Delsarte–Yudin bounds for 27 pure states on ℂP⁴ with the Riesz repulsion 1/√r

N = 27 pure states of a system with 5 levels act as classical particles. Unit vectors x and y have the distance r = √(1 − |⟨x,y⟩|²). The energy E sums 1/√r over all 351 pairs, and E₀ is its minimum.

Bounds are rounded outwards (lower ones down, upper ones up). Gaps come from the printed bounds.

With t = |⟨x,y⟩|², a pair has f(t) = 1/(1 − t)^(1/4). The zonal polynomials of ℂP⁴ are P₁ = (5t − 1)/4, P₂ = (21t² − 12t + 1)/10, P₃ = (84t³ − 84t² + 21t − 1)/20, P₄ = (330t⁴ − 480t³ + 216t² − 32t + 1)/35, … By the addition theorem, each structure factor S_k = 1 + (2/27) Σ_pairs P_k(t) is a sum of squares. For h = Σ c_k P_k,
E = 364.5 c₀ − 13.5 h(1) + Σ_pairs (f − h) + 13.5 Σ_(k≥1) c_k S_k,
so E₀ ≥ 364.5 c₀ − 13.5 h(1) if h ≤ f and c₁, c₂, … ≥ 0.

Where should h touch f? The uniform moments are ⟨t^j⟩ = 1/5, 1/15, 1/35, … If S₁ to S_m vanished, a particle's 26 partners would have Σ t^j = 27⟨t^j⟩ − 1 = 22/5, 4/5, −8/35, … up to j = m. Rule m, the Gauss or Radau quadrature for these sums, puts w partners at each root t of a polynomial. As f's derivatives are nonnegative, its Hermite interpolant there is an h ≤ f. Each has c_k ≥ 0, and proves E₀ ≥ 13.5 Σ w f. The last column is the rule's own 1 + Σ w P_(m+1)(t), which no real configuration can make negative. All entries are calculated from the unrounded t and w.
m | polynomial | t (w) | f(t) | lower bound | S_(m+1)
1 | 65t − 11 | 0.169 (26) | 1.047 | 367.652 | −0.12
2 | t(11t − 2) | 0 (1.8), 2/11 (24.2) | 1.000, 1.051 | 367.8078 | 1.6
At m = 3, 7t² + 46t − 8 has a root outside (0, 1). Rule 2 has S₄ = 0.91, S₅ = 0.87, S₆ = 1.1, S₇ = 0.92, S₈ = 1.0, and nothing negative up to k = 14, so by duality those degrees add nothing.

For an explicit h of degree 2, round the nodes to 0, 0.18, 0.18 (doubled where h is tangent). Calculated unrounded and shown to 6 decimals, f's divided differences are
order 0: 1, 1.050864, 1.050864
order 1: 0.282578, 0.320385
order 2: 0.210041
h = 1 + 0.282578t + 0.210041t(t − 0.18)
= 1 + 0.244771t + 0.210041t²
= 1.062957 + 0.291835 P₁ + 0.100019 P₂.
Here f − h = t(t − 0.18)² f⁽³⁾(ξ)/6 ≥ 0, h(1) = 1.454811 and E₀ ≥ 367.807.

The best of 1000 numerical descents has, numerically, 16 kinds of site, with t from 0.001 to 0.252. Its verified energy gives 367.8078 ≤ E₀ ≤ 367.8330. Random positions average 374.400, so the correlation energy (the amount that the upper bound saves) is 6.567. Relative to the correlation energy, the gap is 2.8% at degree 1 and 0.38% at 2.

Of the remaining gap of 0.0252, Σ (f − h) supplies 62.0% (all shares are uncertified, and from unrounded values). Here the trial's pairs are assigned to the relaxed optimum's nearest shell in t:
r | partners, relaxed | partners, trial | share of gap
0.905 | 24.2 | 24.07 | 50.0%
1.000 | 1.80 | 1.93 | 12.0%
The S_k supply 38.0%. Forbidding P_k at degree 2 adds the last column to the relative gap. A 0 means zero within the solvers' tolerance.
k | c_k | relaxed S_k | trial S_k | share of gap | loss
1 | 0.292 | 0 | 6.1×10⁻⁵ | 1.0% | 256%
2 | 0.100 | 0 | 0.0068 | 37.0% | 2.4%

No slack term can exceed the gap, so a ground state has every r ≥ 0.66 (by interval bounds on the last f − h; the trial's least is 0.865) and S₁ ≤ 0.0252/(13.5c₁) ≤ 0.0064.